Closed-form bounds for a benzenoid C₂₃H₁₃ radical of six rings in the Hubbard model

The molecule is C₂₃H₁₃, with the SMILES [CH]1C=C2C3=CC=CC4=C3C(=CC=C4)C3=C2C2=C1C=CC=C2C=C3. Its 23 carbons, numbered in that order, have one π orbital each, and the 28 bonds are 1–2–…–13, 14–15–…–23, 1–17, 3–15, 4–9, 8–13, 10–14, 14–23 and 16–21. The Hamiltonian is H = −t Σ hᵢⱼ + U Σ nᵢ↑nᵢ↓, where hᵢⱼ = Σσ (c†ᵢσ cⱼσ + h.c.) hops along a bond. Here t = 1 and U = 3, so energies are in units of t.

We bracket E₀, the lowest energy of this finite lattice model with 23 π electrons, from the bond graph and its spectrum. Working figures are rounded, while bounds come from interval arithmetic.

Bounds are rounded outwards (lower ones down, upper ones up), and working figures to the nearest. Gaps and percentages come from the printed bounds, and a percentage after “at least” is rounded down.

The graph is bipartite, with the 12 atoms 1, 3, 5, 7, 9, 11, 13, 14, 16, 18, 20 and 22 on one sublattice and 11 on the other, so by Lieb's theorem the ground state has spin 1/2. Its adjacency matrix A has one zero eigenvalue, and the others are ±x, where y = x² solves y¹¹ − 28y¹⁰ + 335y⁹ − … − 810 = 0. So x = 2.6207, 2.3028, 1.9021, 1.8302, 1.6180, 1.3028, 1.1756, 1 (twice), 0.8845 and 0.6180. Dropping the repulsion gives E₀ ≥ −2Σx ≥ −32.510.

At half filling the repulsion equals 1.5Σ(nᵢ − 1)². Give each atom all of its repulsion and half of each hop. Its d neighbours act as one orbital with hopping √d/2, so that star's lowest energy is 0.75 − √(0.5625 + d). With 13 of degree 2 and 10 of degree 3, E₀ ≥ −13×0.8508 − 10×1.1375 = −22.4354.

Langer and Mattis's bound splits H − 17.25 by spin, into two copies of Tσ + 0.75Σsᵢ(nᵢσ − ½), where Tσ is one spin's hopping and sᵢ = 2nᵢ,−σ − 1 = ±1 is conserved. With s the diagonal matrix of those signs, each is at least −½tr√(A² + 0.5625 − 0.75(As + sA)). Changing sign on one sublattice reverses only the last term, so by concavity it can be dropped:
E₀ ≥ 17.25 − tr√(A² + 0.5625) ≈ 17.25 − 2(2.7259 + 2.4219 + 2.0446 + 1.9779 + 1.7834 + 1.5033 + 1.3945 + 2×1.2500 + 1.1597 + 0.9718) − 0.75 = −20.4660, and the certified bound is E₀ ≥ −20.466.

Counting closed walks avoids the eigenvalues. From tr A² = 56, Jensen's inequality gives E₀ ≥ 17.25 − 23√(56/23 + 0.5625) ≥ −22.570. The graph has 28 bonds, 43 two-bond paths, 68 three-bond paths, 10 three-armed stars and six 6-cycles, so tr A⁴ = 2×28 + 4×43 = 228 and tr A⁶ = 2×28 + 12×43 + 6×68 + 12×10 + 12×6 = 1172. The Gauss rule with these moments of y = x² has nodes at the roots of 527y² − 3547y + 3412, 1.163 and 5.568, with weights 16.359 and 6.641. It can only overestimate √(y + 0.5625), whose fourth derivative is negative, so E₀ ≥ −20.682, which recovers 90% of the 2.104 that Jensen lost.

For upper bounds, let the two spins fill the negative levels of −A with opposite staggered potentials ±Δ. At Δ = 0.8, with ω = √(x² + Δ²), each eigenvalue ±x contributes −x²/ω to the hopping energy and Δ/ω to the total staggered moment.

x | eigenvalues | ω | x²/ω | Δ/ω
2.6207 | 2 | 2.7401 | 2.5065 | 0.2920
2.3028 | 2 | 2.4378 | 2.1753 | 0.3282
1.9021 | 2 | 2.0635 | 1.7533 | 0.3877
1.8302 | 2 | 1.9974 | 1.6770 | 0.4005
1.6180 | 2 | 1.8050 | 1.4504 | 0.4432
1.3028 | 2 | 1.5288 | 1.1102 | 0.5233
1.1756 | 2 | 1.4220 | 0.9719 | 0.5626
1.0000 | 4 | 1.2806 | 0.7809 | 0.6247
0.8845 | 2 | 1.1926 | 0.6560 | 0.6708
0.6180 | 2 | 1.0109 | 0.3778 | 0.7914
0.0000 | 1 | 0.8000 | 0.0000 | 1.0000

The hopping energy is −28.4804, and the moment per atom is m = 0.53470. Each atom's double occupancy is (1 − mᵢ²)/4, and uneven moments only lower the total, so this spin-density wave's repulsion is at most 17.25(1 − m²) ≈ 12.3182, and E₀ ≤ −16.162. A self-consistent unrestricted determinant reaches −16.203, with |n↑ − n↓| = 0.60 (7, 13, 18, 20), 0.59 (1, 5, 11, 22), 0.58 (2, 23), 0.56 (6, 12, 19), 0.48 (3, 14), 0.47 (4, 10), 0.46 (8, 17, 21) and 0.45 (9, 15, 16) on the atoms in brackets.

A product of singlets puts the six-electron ground state on the hexagons {1, 2, 3, 15, 16, 17} and {4, 5, 6, 7, 8, 9} (at most −4.4333 each) and the two-electron one on 10–14, 12–13, 18–19, 20–21 and 22–23 (1.5 − √6.25 = −1.0000 each), and leaves one electron on atom 11. The other 11 bonds average to zero, so E₀ ≤ −13.866.

With the unrestricted determinant, −20.466 ≤ E₀ ≤ −16.203, a gap of 26% of that state's binding energy from separate atoms. A matrix-product state of bond dimension 200 reaches −18.541, so at least 54% of that gap is on the upper side. Redoing the closed-form constructions at other U gives:

U | E₀ ≥ | ≤ spin-density wave | ≤ product of singlets | gap to the best of these
0.5 | −29.898 | −29.639 | −23.378 | 0.87%
1 | −27.556 | −26.776 | −21.009 | 2.9%
2 | −23.604 | −21.101 | −16.999 | 12%
4 | −17.954 | −12.816 | −11.479 | 40%
8 | −11.699 | −6.830 | −6.456 | 71%
16 | −6.614 | −3.477 | −3.351 | 90%